Lower bounds from spin-reflection positivity for a 12-site piece of the triangular lattice in the attractive Hubbard model

The sites, with one orbital each, lie on a triangular grid:

 1   2   3   4   5   6
   7   8   9  10
            11  12

The 20 nearest-neighbour bonds are 1–2–3–4–5–6, 7–8–9–10–11–12, 1–7, 2–7, 2–8, 3–8, 3–9, 4–9, 4–10, 5–10, 9–11 and 10–12. The Hamiltonian is H = −t Σ hᵢⱼ + U Σ nᵢ↑nᵢ↓, where hᵢⱼ = Σσ (c†ᵢσ cⱼσ + h.c.) hops along a bond. Here t = 1 and U = −4, so energies are in units of t.

E(N) is the lowest energy of this finite lattice model with N electrons. We certify E(6) and its even neighbours.

Bounds are rounded outwards (lower ones down, upper ones up), unless marked ≈. Differences and percentages come from the printed numbers.

Every multiplet of 6 electrons has a state with three of each spin. Its amplitudes form a 220×220 matrix W, indexed by the up and down occupations a and b. H acts as L(W) = TW + WT + D∘W, where T is the one-body operator for three spinless fermions, ∘ multiplies entries and D(a, b) = −4a·b. So D is minus a Gram matrix.

Replacing a Hermitian W by |W| can't raise that term and changes no other, so some lowest state has W₀ ⪰ 0 (Lieb). If W ≻ 0 and L(W) ⪰ eW, then E(6) tr(W₀W) = tr(W₀L(W)) ≥ e tr(W₀W). This matrix form of Barta's bound needs only 220×220 factorizations for 48,400 amplitudes. The one-electron levels are −3.821, −2.742, −1.316, −1.173, −0.091, 0.362, 0.526, 1.129, 1.367, 1.628, 1.946 and 2.185. W = 1 has L(W) = 2T − 12, so the lowest three give e ≈ 2×(−7.879) − 12 = −27.758. The best determinant found gives −19.53672 and a converged Lanczos vector −20.83745. Errors below are measured from the latter, as shares of the correlation energy between the two, 1.30073.

The matrix exp(−βT) is a number-projected BCS state, and multiplying its entries by exp(−gD), a Gutzwiller factor, keeps it positive. With tr W² = 1 and δ = 10⁻⁷ added to the diagonal, the largest e and the Rayleigh quotient bracket E(6) (a dash is below −100):

β | g = 0 | g = 0.05 | g = 0.1 | g = 0.2 | g = 0.3
0.3 | [−22.4, −19.0] | [−22.9, −18.4] | [−23.4, −17.7] | [−24.4, −16.2] | [−25.3, −14.9]
0.5 | [−44, −20.16] | [−21.56, −20.07] | [−22.1, −19.6] | [−23.1, −18.2] | [−24.1, −16.6]
0.7 | [–, −20.16] | [−29.9, −20.50] | [−21.36, −20.46] | [−22.4, −19.4] | [−23.5, −17.8]
1.5 | [–, −19.4] | [−53, −20.22] | [−29.2, −20.65] | [−23.9, −20.45] | [−23.3, −19.1]
3 | [–, −19.2] | [−76, −20.00] | [−60, −20.49] | [−46, −20.45] | [−40, −19.2]
10 | [–, −19.1] | [–, −19.88] | [−87, −20.37] | [−56, −20.37] | [−46, −19.2]

The best lower bound here, at β = 0.7 and g = 0.1, errs by 40%, and the best upper bound, at β = 1.5 and g = 0.1, by 14%. The latter state's own lower bound is worse than that of W = 1. Lanczos vectors grown from W = 1 needn't be positive, so δ is tuned for their lower bounds.

steps | least eigenvalue of W | δ | E(6) ≥ | error | E(6) ≤ | error
4 | −0.02 | 0.1 | −22.67 | 141% | −19.892 | 73%
8 | −0.004 | 0.03 | −22.41 | 121% | −20.792 | 3.5%
12 | −5×10⁻⁴ | 0.01 | −21.78 | 72% | −20.8289 | 0.66%
16 | −2×10⁻⁴ | 0.003 | −21.23 | 30% | −20.8354 | 0.16%
24 | 2×10⁻⁵ | 3×10⁻⁴ | −20.895 | 4.4% | −20.83740 | 0.0038%
32 | 3×10⁻⁵ | 10⁻⁴ | −20.860 | 1.7% | −20.83744 | 0.00077%

After 87 Lanczos steps, W's eigenvalues begin 0.713, 0.490, 0.207, 0.193 and 0.144. With δ = 10⁻⁷ it proves −20.83747 ≤ E(6) ≤ −20.83745, in 0.2 s. Other sectors go the same way.

N | size of W | free electrons | E(N) ≥ | E(N) ≤ | E(N) − E(N − 2)
2 | 12 | −7.642 | −8.5295 | −8.5294 | –
4 | 66 | −13.126 | −15.6352 | −15.6351 | [−7.1058, −7.1056]
6 | 220 | −15.758 | −20.8375 | −20.8374 | [−5.2024, −5.2022]
8 | 495 | −18.104 | −25.8490 | −25.8489 | [−5.0116, −5.0114]
10 | 792 | −18.286 | −29.8094 | −29.8093 | [−3.9605, −3.9603]

So at N = 6 the next pair costs 0.1906 to 0.1910 more than the last, against 0.286 for free electrons.